Temple's bound by hand for the lowest Pᵉ level of charges −2, −1, +5 with masses 1, 1, 20

Particles 1, 2 and 3 have charges −2, −1, +5 and masses 1, 1, 20, and move in continuous space. With ħ = 1,
H = p₁²/2 + p₂²/2 + p₃²/40 − 10/r₁ − 5/r₂ + 2/r₁₂,
where r₁ and r₂ are measured from particle 3 and p₃ = −p₁ − p₂.
The Pᵉ sector has L = 1 and even parity. It has no s orbitals, so its continuum starts at E∞ = −11.90476190…, the 2p energy of the pair (1, 3), whose reduced mass is about 0.9524. Enclose its lowest level E₁ with a single exponential, relative to the binding energy B = E∞ − E₁.

Bounds are rounded outwards (lower ones down, upper ones up). Gaps and the final percentages come from the printed numbers.

Removing the recoil. Particle 3's kinetic energy and a share of particle 1's attraction form a hydrogenic problem, with no s wave in this sector, so p₃²/40 − 0.476/r₁ ≥ −20 × 0.476²/8. That leaves an atom with a fixed centre:
H ≥ H′ = p₁²/2 + p₂²/2 − 9.524/r₁ − 5/r₂ + 2/r₁₂ − 0.56644

The next level. Removing the positive term 2/r₁₂ lowers the first levels to −15.02976… (2p2p), −13.29365… (2p3p), −12.68601… (2p4p) and −12.40476… (2p5p). On 2p2p, 2p3p and 2p4p, r₁₂ has the matrix D ≈ [1.14614, −0.322370, −0.130816; −0.322370, 2.56822, −0.733095; −0.130816, −0.733095, 4.63917], and by Cauchy–Schwarz 1/r₁₂ is at least the operator that is D⁻¹ on them and 0 elsewhere (Bazley's projection). Adding 2D⁻¹ to their energies gives [−13.20238, 0.25562, 0.09192; 0.25562, −12.44236, 0.14173; 0.09192, 0.14173, −12.22991], with eigenvalues −13.2825, −12.4721 and −12.1201. 2p5p and the higher states stay put, so, rounding down, E₂ ≥ −12.473. With no level in between, (H − E₁)(H + 12.473) ≥ 0, which is Temple's E₁ ≥ ⟨H⟩ − σ²/(−12.473 − ⟨H⟩) for a state with ⟨H⟩ < −12.473 and variance σ².

An uncorrelated function. Take φ = A exp(−4.8r₁ − 0.8r₂), with wⱼ = xⱼ + iyⱼ, A = w₁z₂ − z₁w₂ and θᵢ the angle at particle i:
Hφ/φ = −12.432 + 0.08/r₁ − 3.32/r₂ + 2/r₁₂ − 0.192 cos θ₃.
Here ⟨1/r₁⟩ = 2.4, ⟨1/r₂⟩ = 0.4, ⟨1/r₁₂⟩ = 32772/84035 and ⟨cos θ₃⟩ = 0, so ⟨H⟩ ≈ −12.43200 + 0.19200 − 1.32800 + 0.77996 = −12.78804, which rounds up to −12.788. Also ⟨1/r₁₂²⟩ ≈ 0.1992, ⟨1/r₁²⟩ = 7.68, ⟨1/(r₁r₁₂)⟩ = 11328/12005, ⟨1/r₂²⟩ = 16/75, ⟨1/(r₂r₁₂)⟩ = 2424/12005, ⟨cos² θ₃⟩ = 0.2 and ⟨cos θ₃/r₁₂⟩ = 1608/84035. The covariances of 1/r₁, 1/r₂, 1/r₁₂ and cos θ₃ are
[1.92, 0, 0.00765, 0; 0, 0.0533, 0.0459, 0; 0.00765, 0.0459, 0.0471, 0.0191; 0, 0, 0.0191, 0.200].
Weighted by the coefficients in Hφ/φ, the diagonal gives 0.0123 + 0.5875 + 0.1884 + 0.0074 and the cross terms −0.6218, so σ² ≈ 0.174. Subtracting 0.174/0.315 gives −13.341 ≤ E₁ ≤ −12.788.

For scale, a separate calculation with 91 Hylleraas terms gives −13.108795 ≤ E₁ ≤ −13.108730, whose upper end gives B ≈ 1.20. These are several choices of exp(−αr₁ − βr₂ + γr₁₂), some tuned on a coarse grid:
choice | α, β, γ | E₁ ≤ | σ² | E₁ ≥ | gap/B
hydrogenic | 4.7619…, 2.3809…, 0 | −12.862 | 0.890 | −15.15 | 1.9
tuned for ⟨H⟩ at γ = 0 | 4.7, 1.6, 0 | −13.096 | 0.2018 | −13.420 | 0.27
tuned for Temple at γ = 0 | 4.8, 0.8, 0 | −12.788 | 0.174 | −13.341 | 0.46
tuned for ⟨H⟩ | 4.7, 1.7, 0.05 | −13.099 | 0.170 | −13.371 | 0.23
tuned for Temple | 4.8, 0.8, 0 | −12.788 | 0.174 | −13.341 | 0.46
exact cusps | 4.7619…, 2.3809…, 0.5 | −12.961 | 1.33 | −15.69 | 2.3

One more term, ψ = (1 + t f) A exp(−4.8r₁ − 0.8r₂), with t chosen for the lower bound:
f | t | E₁ ≤ | σ² | E₁ ≥ | gap/B
(r₁ − r₂)² | −0.0047 | −12.806 | 0.168 | −13.311 | 0.42
r₁r₂ | 0.011 | −12.784 | 0.162 | −13.305 | 0.43
r₁ | 0.041 | −12.7891 | 0.1599 | −13.295 | 0.42
The table leaves out f = r₁₂, r₁₂², r₁r₂ cos θ₃, r₂, r₂² and (r₁₂ − r₂), each of which removes under 3% of the lower bound's error. For f = r₁, in Lehmann's form, E₁ ≥ −12.473 + ‖(H + 12.473)ψ‖²/⟨ψ|H + 12.473|ψ⟩ ≈ −12.473 − (0.27318 − 0.37983t + 8.0136t²)/(0.31504 + 0.37582t − 0.39655t²), which at t = 0.041 is at least −13.295.

Measured from −13.108730, that function's upper bound is 27% of B higher and its lower bound 16% lower, against 160% without repulsion. Bazley's small matrix itself gives E₁ ≥ −13.283, which is 15% lower, and so beats every Temple bound from these one- and two-term functions.